Three qubits on a triangle with XX coupling, and two modes with rotating-wave and transverse coupling

With Pauli matrices X, Y, Z and untruncated oscillators a and b, in units of a's quantum,
H = 1.5(Z₁ + Z₂ + Z₃) + 0.25(X₁X₂ + X₁X₃ + X₂X₃) + a†a + 2b†b + [(0.3(X₁ + X₂ + X₃) − 0.3i(Y₁ + Y₂ + Y₃))a† + h.c.] + 0.4(X₁ − X₃)(b + b†).
Bound the ground energy E from below, by sums of squares and by constraints on the ground state's moments.

Bounds are rounded outwards (lower ones down, upper ones up). Gaps and percentages come from the printed numbers.

H is real and commutes with Z₁Z₂Z₃(−1)^(a†a + b†b) and the relabelling (3 → 1, 1 → 3, b → −b). A Ritz state with up to 6 quanta gives E ≤ −4.60614951, which is S ≈ 0.0774 below the uncoupled level at −4.5287. Dropping the squares A†A with A = 0.3(X₁ + X₂ + X₃) − 0.3i(Y₁ + Y₂ + Y₃) + a and 2A†A with A = 0.2(X₁ − X₃) + b leaves −0.7 + 1.32(Z₁ + Z₂ + Z₃) + 0.07(X₁X₂ + X₂X₃) − 0.18(Y₁Y₂ + Y₁Y₃ + Y₂Y₃) + 0.23X₁X₃, so E ≥ −4.7164, a gap of 1.4 S.

Any other squares A†A may be dropped too, if what remains acts on the qubits alone. Letting A combine a, a†, b, b† and qubit operators of the same symmetry gives −4.60673, closing 99% of that gap. Further terms in A, the best pair first, with the runners-up in brackets:
Z₁Z₂Z₃b and Z₁Z₂Z₃b†: −4.60628, 99.9% closed (in their place, the pair with Z₁Z₃b would reach about −4.60628 and that with X₁X₃b −4.60630).

Pruned and rounded, such a certificate is H = R + Σ Qᵢⱼvᵢ†vⱼ, with Q positive semidefinite and given by its lower triangle:
v = (X₁ + X₃, i(Y₁ + Y₃), X₂, iY₂, a, a†),
Q = [0.37; −0.313, 0.266; 0.327, −0.276, 0.301; −0.276, 0.234, −0.256, 0.22; 0.322, −0.282, 0.319, −0.284, 0.997; −0.022, 0.018, −0.019, 0.016, 0, 0.003].
v = (X₁ − X₃, i(Y₁ − Y₃), b, b†),
Q = [0.334; −0.342, 0.369; 0.287, −0.125, 1.955; 0.113, −0.125, 0, 0.045].
Expanding reproduces H's terms with oscillators, here up to adjoints and relabelling:
X₁a: 0.322 − 0.022 = 0.3
iY₁a: 0.282 + 0.018 = 0.3
X₂a: 0.319 − 0.019 = 0.3
iY₂a: 0.284 + 0.016 = 0.3
X₁b: 0.287 + 0.113 = 0.4
a†a: 0.997 + 0.003 = 1
b†b: 1.955 + 0.045 = 2
iY₁b: 0.125 − 0.125 = 0
What remains is R = −3.247 + 0.19(Z₁ + Z₃) + 0.988Z₂ − 0.404(X₁X₂ + X₂X₃) − 0.468(Y₁Y₂ + Y₂Y₃) + 0.178X₁X₃ + 0.206Y₁Y₃, whose lowest eigenvalue gives E ≥ −4.621. This short version closes 87% of the first gap.

Allowing every A that is linear in the oscillators is the same as minimizing ⟨H⟩ over moments of degree 2 with all ⟨A†A⟩ ≥ 0, and gives −4.60615002. An eigenstate also has ⟨[H, O]⟩ = 0.
A ground state has ⟨O†[H, O]⟩ ≥ 0 as well, since O cannot lower its energy. The cases that limit the fourth moments are
O = a²: ⟨0.6(X₁a†²a + X₂a†²a + X₃a†²a) − 0.6i(Y₁a†²a + Y₂a†²a + Y₃a†²a) + 2a†²a²⟩ ≤ 0.
O = ab: ⟨0.4(X₁a†b†a − X₃a†b†a) + 0.3(X₁a†b†b + X₂a†b†b + X₃a†b†b) − 0.3i(Y₁a†b†b + Y₂a†b†b + Y₃a†b†b) + 3a†b†ab⟩ ≤ 0.
O = b²: ⟨0.8(X₁b†²b − X₃b†²b) + 4b†²b²⟩ ≤ 0.

In the table O runs over the products whose commutator fits the degree, and ⟨Oᵢ†[H, Oⱼ]⟩ is a positive matrix. A row keeps the bound from a subset of its constraints if that came out higher.
constraints | moments | lower bound | gap/S | time
degree 2: squares | 137 | −4.60615002 | 6.6e-6 | 60 ms
and [H, O] | 137 | −4.60614976 | 3.2e-6 | 70 ms
and O†[H, O] | 137 | −4.60614976 | 3.2e-6 | 0.2 s
degree 4: squares alone | 595 | −4.60615002 | 6.6e-6 | 1 s
and O†[H, O] for O = a², ab, b² | 595 | −4.60614954 | 3.9e-7 | 2 s
and [H, O] | 595 | −4.60614953* | 2.6e-7 | 2 s
and O†[H, O] | 595 | −4.60614953* | 2.6e-7 | 20 s
*Proved, but the solver was too inaccurate to tell whether these constraints give more.
Squares of degree 4 alone gain nothing, as their quartic terms cannot cancel. The solver's residuals are bounded with the ground state's ‖aᵏψ‖ ≤ 1.8ᵏ and ‖bᵏψ‖ ≤ 0.4ᵏ, which follow from taking those powers for O. Maximizing ⟨H⟩ under the last row's constraints gives E ≤ −4.60604 with no trial state.

With ⟨H⟩ held below the Ritz bound, the sixth row encloses these moments of the equal mixture of ground states:
moment | first row's optimum (uncertified) | proved
⟨Z₁⟩ | −0.974 | [−0.9745, −0.9744]
⟨Z₂⟩ | −0.993 | [−0.9934, −0.9933]
⟨X₁X₂⟩ | −0.074 | [−0.0738, −0.0737]
⟨X₁X₃⟩ | −0.116 | [−0.1162, −0.1161]
⟨X₁a⟩ | 0.014 | [0.0137, 0.0138]
⟨iY₁a⟩ | −0.017 | [−0.0174, −0.0173]
⟨X₂a⟩ | 0.012 | [0.0123, 0.0124]
⟨iY₂a⟩ | −0.016 | [−0.0156, −0.0155]
⟨X₁b⟩ | −0.099 | [−0.0988, −0.0987]